Gap of an XYZ ferromagnet at its factorizing field on the ruby lattice 3.4.6.4

Spins ½ sit on the ruby lattice 3.4.6.4 (each site has 2 hexagon bonds and 2 triangle bonds). H sums a term h over the bonds: P + (2/3)Q on hexagon bonds and P + Q on triangle bonds, where P projects on 2|↑↑⟩ − 3|↓↓⟩ and Q on the singlet. Bound the least nonzero level Δ in the limit of large tori.

All bounds are rounded outwards (lower ones down, upper ones up). The percentage width comes from the printed bounds.

In Pauli matrices, h = 5/12 − (31/78)XX′ + (5/78)YY′ + (1/12)ZZ′ − (5/52)(Z + Z′) on hexagon bonds and h = 1/2 − (25/52)XX′ − (1/52)YY′ − (5/52)(Z + Z′) on triangle bonds. The two uniform products of |↑⟩ ± (√6/3)|↓⟩ have zero energy, and overlap by 1/5 per site.

Upper bounds. Call one ground state's spin 0 and the orthogonal spin 1. Then h on hexagon bonds gives 01 the energy 31/39 and 11 the energy 1/13, with amplitude 5/39 for 01 ↔ 10 and −√6/13 for 01 ↔ 11; h on triangle bonds gives 01 the energy 25/26 and 11 the energy 1/13, with amplitude −1/26 for 01 ↔ 10 and −√6/13 for 01 ↔ 11. Waves of a few flips become orthogonal to both ground states on large tori. One flip spread evenly over all sites costs 2 × 12/13 + 2 × 12/13 = 48/13. The normalized uniform waves of one flip, two on hexagon bonds and two on triangle bonds have the matrix [[48/13,−2√6/13,−2√6/13], [−2√6/13,215/39,0], [−2√6/13,0,199/39]], whose lowest level gives Δ ≤ 3.54. The best one-flip Bloch wave found gives Δ ≤ 3.18. Bloch waves of all configurations within 1, 2 moves of one flip (18, 74 per cell, 0.06 s) give 3.11, 3.10, and 95.0% of the best one's weight is on single flips. Allowing up to 4 moves gains nothing in the first 3 digits.

Lower bounds come from H² ≥ γH. In H², products of disjoint bonds are ≥ 0, and adjacent ones obey {h,h′} ≥ −c(h + h′), with c set by the worse parity sector of three spins:
hexagon then hexagon, on ↓↑↑, ↑↓↑, ↑↑↓, ↓↓↓: h + h′ = [[25,−13,0,−18], [−13,26,−13,0], [0,−13,25,−18], [−18,0,−18,54]]/39, {h,h′} = [[312,−325,493,−720], [−325,338,−325,468], [493,−325,312,−720], [−720,468,−720,1458]]/1521, c = 181/975
hexagon then triangle, on ↑↑↑, ↓↓↑, ↓↑↓, ↑↓↓: h + h′ = [[48,−36,0,−36], [−36,93,−39,0], [0,−39,65,−26], [−36,0,−26,80]]/78, {h,h′} = [[192,−378,390,−300], [−378,702,−520,385], [390,−520,338,−403], [−300,385,−403,468]]/1014, c = 0.1869 ≤ 0.187
triangle then triangle, on ↑↑↑, ↓↓↑, ↓↑↓, ↑↓↓: h + h′ = [[16,−12,0,−12], [−12,31,−13,0], [0,−13,26,−13], [−12,0,−13,31]]/26, {h,h′} = [[128,−252,312,−252], [−252,468,−403,313], [312,−403,338,−403], [−252,313,−403,468]]/676, c = 5/26
Also (2/3)h ≤ h² ≤ h on hexagon bonds and h² = h on triangle bonds. So the weakest bonds, the hexagon ones, are left with γ = 2/3 − 4 × 0.187 − 2 × 181/975 ≈ −0.45, which proves nothing.

Knabe's argument squares the star of bonds at each site, which counts each adjacent pair once and each h² twice. The star of 4 has gap ≥ 0.762. Then each bond is left with γ = 0.762 + 0.762 − 1, and Δ ≥ 0.524.
The triangles of bonds have gap 21/13. Square each instead, correct the count of h², and pay c for the adjacent pairs left over. Then the weakest bonds, the hexagon ones, are left with γ = 2/3 − 4 × 0.187 − 2 × 181/975 ≈ −0.45, which proves nothing.

A semidefinite program instead splits H² − γH, sharing out its nearby products and each P and Q among clusters so that every cluster's operator is ≥ 0:
clusters added | shapes so far | unknown weights | Δ ≥ | seconds
three connected sites | 4 | 12 | 0.0968 | 0.03
a site with its neighbours and all their mutual bonds | 5 | 24 | 0.688 | 0.06
loops of 3, 4 and 6 sites | 7 | 36 | 1.68 | 0.1
all connected sets of 4 | 16 | 113 | 1.68 | 0.2
all connected sets of 5 | 42 | 484 | 1.77 | 1
Without the products of disjoint bonds, the last row would give 0.685.

So 1.77 ≤ Δ ≤ 3.10, a width of 43% of the upper bound.